A one-dimensional cluster A₂B₂C with contact forces

The real line holds two bosons A of mass 1, two bosons B of mass 2 and one particle C of mass 2. H = Σpᵢ²/2mᵢ + Σgᵢⱼδ(xᵢ − xⱼ) over ten pairs (ħ = 1), where g(AA) = −2, g(AB) = −1, g(AC) = −2, g(BB) = −1 and g(BC) = −1. Is A₂B₂C stable, and where is the bottom E of its spectrum?

Decimal bounds, including those on the margin of stability, are rounded outwards (lower ones down, upper ones up). Percentages come from the printed bounds.

A pair of reduced mass μ has the cusp exp(−κ|x|), with κ = −μg: κ(AA) = 2 × 1/2 = 1, κ(AB) = 1 × 2/3 = 2/3, κ(AC) = 2 × 2/3 = 4/3, κ(BB) = 1 × 1 = 1 and κ(BC) = 1 × 1 = 1. So A₂ is bound at −½ × 1 × 2 = −1, AB is bound at −½ × 2/3 × 1 = −1/3, AC is bound at −½ × 4/3 × 2 = −4/3, B₂ is bound at −½ × 1 × 1 = −1/2 and BC is bound at −½ × 1 × 1 = −1/2.

Hall–Post: the internal kinetic energy is the sum of the pairs' relative ones with weights (mᵢ + mⱼ)/8, and each weight divides that pair's energy. That gives E ≥ −1/(1/4) − 4 × (1/3)/(3/8) − 2 × (4/3)/(3/8) − (1/2)/(1/2) − 2 × (1/2)/(1/2) = −53/3 ≥ −17.6667.

Barta: E is at least the least Hψ/ψ of any positive ψ. The product ψ of the ten cusps cancels every δ, and decays in each gap at the rate a = Σκ of the pairs spanning it. With vᵢ = −∂ᵢ ln ψ/mᵢ, the 16 orderings up to reflection have
ordering | a | v | Hψ/ψ = −Σ½mv² | probability
AABBC | 11/3, 16/3, 6, 14/3 | −11/3, −5/3, −1/3, 2/3, 7/3 | −127/9 | 0.0512
AABCB | 11/3, 16/3, 6, 10/3 | −11/3, −5/3, −1/3, 4/3, 5/3 | −115/9 | 0.0717
AACBB | 11/3, 16/3, 14/3, 10/3 | −11/3, −5/3, 1/3, 2/3, 5/3 | −103/9 | 0.0922
ABABC | 11/3, 17/3, 6, 14/3 | −11/3, −1, −1/3, 2/3, 7/3 | −41/3 | 0.0482
ABACB | 11/3, 17/3, 6, 10/3 | −11/3, −1, −1/3, 4/3, 5/3 | −37/3 | 0.0675
ABBAC | 11/3, 17/3, 17/3, 14/3 | −11/3, −1, 0, 1, 7/3 | −41/3 | 0.0510
ABBCA | 11/3, 17/3, 17/3, 11/3 | −11/3, −1, 0, 1, 11/3 | −139/9 | 0.0650
ABCAB | 11/3, 17/3, 17/3, 10/3 | −11/3, −1, 0, 7/3, 5/3 | −119/9 | 0.0715
ABCBA | 11/3, 17/3, 17/3, 11/3 | −11/3, −1, 0, 1, 11/3 | −139/9 | 0.0325
ACABB | 11/3, 17/3, 14/3, 10/3 | −11/3, −1, 1, 2/3, 5/3 | −103/9 | 0.0868
ACBAB | 11/3, 17/3, 17/3, 10/3 | −11/3, −1, 0, 7/3, 5/3 | −119/9 | 0.0715
BAABC | 10/3, 17/3, 6, 14/3 | −5/3, −7/3, −1/3, 2/3, 7/3 | −103/9 | 0.0530
BAACB | 10/3, 17/3, 6, 10/3 | −5/3, −7/3, −1/3, 4/3, 5/3 | −91/9 | 0.0742
BABAC | 10/3, 17/3, 17/3, 14/3 | −5/3, −7/3, 0, 1, 7/3 | −103/9 | 0.0562
BACAB | 10/3, 17/3, 17/3, 10/3 | −5/3, −7/3, 0, 7/3, 5/3 | −11 | 0.0393
BBAAC | 10/3, 14/3, 17/3, 14/3 | −5/3, −2/3, −1, 1, 7/3 | −29/3 | 0.0682
The least value, in ABBCA and ABCBA, proves E ≥ −139/9 ≥ −15.4445. The probabilities go as 1/Πa, halved for ABCBA and BACAB with no separate mirror image, and averaging with their unrounded values gives E ≤ −12.3634.

The v need not be a gradient. Squaring ∂ᵢ + mᵢvᵢ proves E ≥ −max Σ½mv² whenever the separation speeds of two neighbours, before and after their exchange, add up to at least −2g: 4 for AA, 2 for AB, 4 for AC, 2 for BB and 2 for BC. The optimum rounds to this, with v reversed and negated in mirror images.
ordering | v | Σ½mv²
AABBC | −3.53, −1.53, −0.29, 0.71, 2.12 | 12.4835
AABCB | −3.64, −1.64, −0.28, 1.17, 1.76 | 12.5145
AACBB | −3.77, −1.77, 0.22, 0.77, 1.77 | 12.4471
ABABC | −3.36, −1.13, −0.37, 0.75, 2.23 | 12.52555
ABACB | −3.46, −1.14, −0.5, 1.31, 1.83 | 12.4754
ABBAC | −3.23, −1.09, −0.09, 0.79, 2.4 | 12.4847
ABBCA | −3.14, −1.03, −0.03, 0.95, 3.34 | 12.4719
ABCAB | −3.38, −1.08, −0.12, 2.07, 1.87 | 12.53235
ABCBA | −3.22, −1.02, 0, 1.02, 3.22 | 12.4492
ACABB | −3.66, −1.21, 0.8, 0.83, 1.83 | 12.5197
ACBAB | −3.48, −1.06, −0.02, 1.95, 1.84 | 12.46605
BAABC | −1.97, −2.2, −0.2, 0.81, 2.35 | 12.4995
BAACB | −2.01, −2.33, −0.33, 1.44, 1.9 | 12.4926
BABAC | −1.91, −2.05, −0.05, 0.94, 2.52 | 12.54405
BACAB | −1.93, −2.23, 0, 2.23, 1.93 | 12.4227
BBAAC | −1.89, −0.89, −0.89, 1.11, 2.66 | 12.4519
In ABBCA, for instance, AB has 2.11 − 0.11 = 2 with BABCA, BB has 2 × 1 = 2, BC has 0.98 + 1.02 = 2 with ABCBA and CA has 2.39 + 1.61 = 4 with ABBAC. Hence E ≥ −12.54405.

For an upper bound, let the rate in a gap depend freely on the two groups that it separates: a = 3.5 for A–AB₂C, 3.6 for B–A₂BC, 4.8 for C–A₂B₂, 5.3 for A₂–B₂C, 5.7 for AB–ABC, 5.8 for AC–AB₂, 5 for B₂–A₂C and 6.1 for BC–A₂B.
ordering | probability | v | Σ½mv² | contacts Σga
AABBC | 0.0554 | −3.5, −1.8, −0.4, 0.65, 2.4 | 14.09 | −7 − 5.3 − 6.1 − 4.8 = −23.2
AABCB | 0.0739 | −3.5, −1.8, −0.4, 1.25, 1.8 | 12.71 | −7 − 5.3 − 6.1 − 3.6 = −22
AACBB | 0.0902 | −3.5, −1.8, 0.15, 0.7, 1.8 | 11.50 | −7 − 10.6 − 5 − 3.6 = −26.2
ABABC | 0.0516 | −3.5, −1.1, −0.4, 0.65, 2.4 | 13.60 | −3.5 − 5.7 − 6.1 − 4.8 = −20.1
ABACB | 0.0687 | −3.5, −1.1, −0.4, 1.25, 1.8 | 12.22 | −3.5 − 5.7 − 12.2 − 3.6 = −25
ABBAC | 0.0542 | −3.5, −1.1, −0.05, 1, 2.4 | 13.60 | −3.5 − 5.7 − 5.8 − 9.6 = −24.6
ABBCA | 0.0744 | −3.5, −1.1, −0.05, 1.15, 3.5 | 14.79 | −3.5 − 5.7 − 5.8 − 7 = −22
ABCAB | 0.0736 | −3.5, −1.1, 0, 2.1, 1.8 | 12.78 | −3.5 − 5.7 − 11.4 − 3.6 = −24.2
ABCBA | 0.0378 | −3.5, −1.1, 0, 1.1, 3.5 | 14.67 | −3.5 − 5.7 − 5.7 − 3.5 = −18.4
ACABB | 0.0824 | −3.5, −1.15, 0.8, 0.7, 1.8 | 11.50 | −7 − 11.6 − 5 − 3.6 = −27.2
ACBAB | 0.0723 | −3.5, −1.15, 0.05, 2.1, 1.8 | 12.90 | −7 − 5.8 − 5.7 − 3.6 = −22.1
BAABC | 0.0501 | −1.8, −2.1, −0.4, 0.65, 2.4 | 11.71 | −3.6 − 11.4 − 6.1 − 4.8 = −25.9
BAACB | 0.0668 | −1.8, −2.1, −0.4, 1.25, 1.8 | 10.33 | −3.6 − 11.4 − 12.2 − 3.6 = −30.8
BABAC | 0.0527 | −1.8, −2.1, −0.05, 1, 2.4 | 11.71 | −3.6 − 5.7 − 5.8 − 9.6 = −24.7
BACAB | 0.0358 | −1.8, −2.1, 0, 2.1, 1.8 | 10.89 | −3.6 − 11.4 − 11.4 − 3.6 = −30
BBAAC | 0.0601 | −1.8, −0.7, −0.8, 1, 2.4 | 10.31 | −3.6 − 5 − 11.6 − 9.6 = −29.8
The unrounded entries give E ≤ −12.4242, and sums of 3, 8 and 24 such functions, with identical particles told apart and then symmetrized, give −12.4337, −12.4436 and −12.4490 (1.6 s).

Against E ≤ −12.4490, relative gaps are 42% for Hall–Post, 24% for Barta and 0.31% for the unrounded v, whose bound is −12.4880 (20 ms). Uncertified, the optimum's multipliers (and the trial state) give probability 0.085 (0.087) to AACBB, 0.078 (0.080) to ACABB and 0.086 (0.079) to ABBCA, the trial state's three likeliest orderings, while ⟨δ⟩ is 1.82 (1.80) for AA, 1.73 (1.72) for AB, 2.12 (2.11) for AC, 1.90 (1.93) for BB and 2.03 (2.04) for BC.

The same bound on the fragments gives thresholds of at least −7.7827 for B + A₂BC, at least −5.6311 for A + AB₂C, at least −5.3890 for B₂ + A₂C, at least −4.6207 for C + A₂B₂, at least −3.1149 for AB + ABC, −3 for A₂ + B₂C, at least −2.8830 for AC + AB₂ and at least −2.6672 for BC + A₂B. So A₂B₂C is stable, by at least 4.6663, or about 37% of |E|.